Two electrons in an elliptic quantum dot

Two electrons in a trap with frequencies 1 and 3 have the relative Hamiltonian H = p² + ¼[x² + 9y²] + λ/r on ℝ², in oscillator units, with λ = 20. E₁ ≤ E₂ ≤ … are its singlet levels that are even in x and even in y.

Bounds, including ρ, are rounded outwards (lower ones down, upper ones up). Gaps come from the printed numbers.

At λ = 0, the levels (i + ½) + 3(j + ½), with i even and j even, begin with 2 at (0, 0), 4 at (2, 0), 6 at (4, 0), 8 at (0, 2), 8 at (6, 0), 10 at (2, 2), 10 at (8, 0), 12 at (4, 2), 12 at (10, 0) and 14 at (0, 4). The tangent 20/r ≥ 30/3.43 − 10r²/3.43³ takes 0.99124 off each squared trap frequency, leaving modes 0.0936 and 2.8300. So E₁ ≥ 10.208 from 8.7464 + 0.5 × 0.0936 + 0.5 × 2.8300 and E₂ ≥ 10.395 from 8.7464 + 2.5 × 0.0936 + 0.5 × 2.8300.

Trial functions are rᵏ cos lθ exp(−0.425r²), with θ the angle from the x axis and |l| ≤ k ≤ D, where the two lowest powers of l = 0 enter only as 1 + λr to keep ⟨H²⟩ finite. H sends rᵏ to (l² − k²)rᵏ⁻² + λrᵏ⁻¹ + (1.7k + 1.7)rᵏ + (1.5275 − 2 cos²θ)rᵏ⁺², and between l = 0, 2 and 4, cos²θ has diagonal 1/2, 1/2, 1/2 and couplings √(1/8) and 1/4.

Levels rise with λ, and if Eₙ₊₁ ≥ ρ, a state with mean η < ρ and variance σ² proves Eₙ ≥ η − σ²/(ρ − η). So start from E₁₀ ≥ 14, and raise λ while the Ritz value of E₉ (D = 28) stays under that.
λ | Ritz values just below η | η − σ²/(ρ − η) | from here on
3.5 | 10.65, 11.46, 12.26, 13.29 | 13.92826 − 0.000379/(14 − 13.92826) | E₉ ≥ 13.922
5 | 10.51, 11.41, 12.08, 13.05 | 13.8351 − 0.00034/(13.922 − 13.8351) | E₈ ≥ 13.831
6.5 | 9.80, 11.27, 12.07, 12.72 | 13.7336 − 0.00016/(13.831 − 13.7336) | E₇ ≥ 13.731
8.5 | 8.96, 10.67, 12.23, 12.88 | 13.6011 − 0.00012/(13.731 − 13.6011) | E₆ ≥ 13.6
10 | 7.82, 9.54, 11.26, 12.88 | 13.4479 − (1.5×10⁻⁵)/(13.6 − 13.4479) | E₅ ≥ 13.447
11 | 8.18, 9.90, 11.63 | 13.2812 − (6.6×10⁻⁵)/(13.447 − 13.2812) | E₄ ≥ 13.28
15.5 | 9.69, 11.42 | 13.1565 − (2.1×10⁻⁵)/(13.28 − 13.1565) | E₃ ≥ 13.156

At λ = 20, take ρ = 13.156. On the lowest two Ritz vectors, each negative eigenvalue μ of H − ρ against (H − ρ)² gives one of Lehmann's lower bounds ρ + 1/μ, from E₂ down. E₁'s gap is relative to its Coulomb shift 9.06.
D | functions | E₂ | E₁ | σ² for E₁ | gap | time
4 | 8 | [5.58, 17.30] | ≤ 12.454 | 6.3 | – | 9 ms
6 | 15 | [10.65, 14.65] | ≤ 11.537 | 2.9 | – | 10 ms
8 | 24 | [11.02, 13.56] | ≤ 11.205 | 1.3 | – | 10 ms
12 | 48 | [11.10, 12.88] | [8.96, 11.07] | 0.12 | 23% | 20 ms
16 | 80 | [12.53, 12.80] | [11.0559, 11.0588] | 0.0050 | 0.032% | 40 ms
24 | 168 | [12.78711, 12.78745] | [11.0585347, 11.0585360] | 2.7×10⁻⁶ | 1.4×10⁻⁵% | 0.10 s
32 | 288 | [12.78743742, 12.78743757] | [11.058535921, 11.058535923] | 6.6×10⁻¹⁰ | 2.2×10⁻⁸% | 0.24 s
Neither 4 nor 10.395 could have served as Temple's ρ for E₁. E₁'s trial state has weights 0.2824, 0.4285, 0.2012, 0.0664, 0.0171, 0.0036, 0.0007, 0.0001 in l = 0, 2, 4, 6, 8, 10, 12, 14, and under 0.0001 in each other l.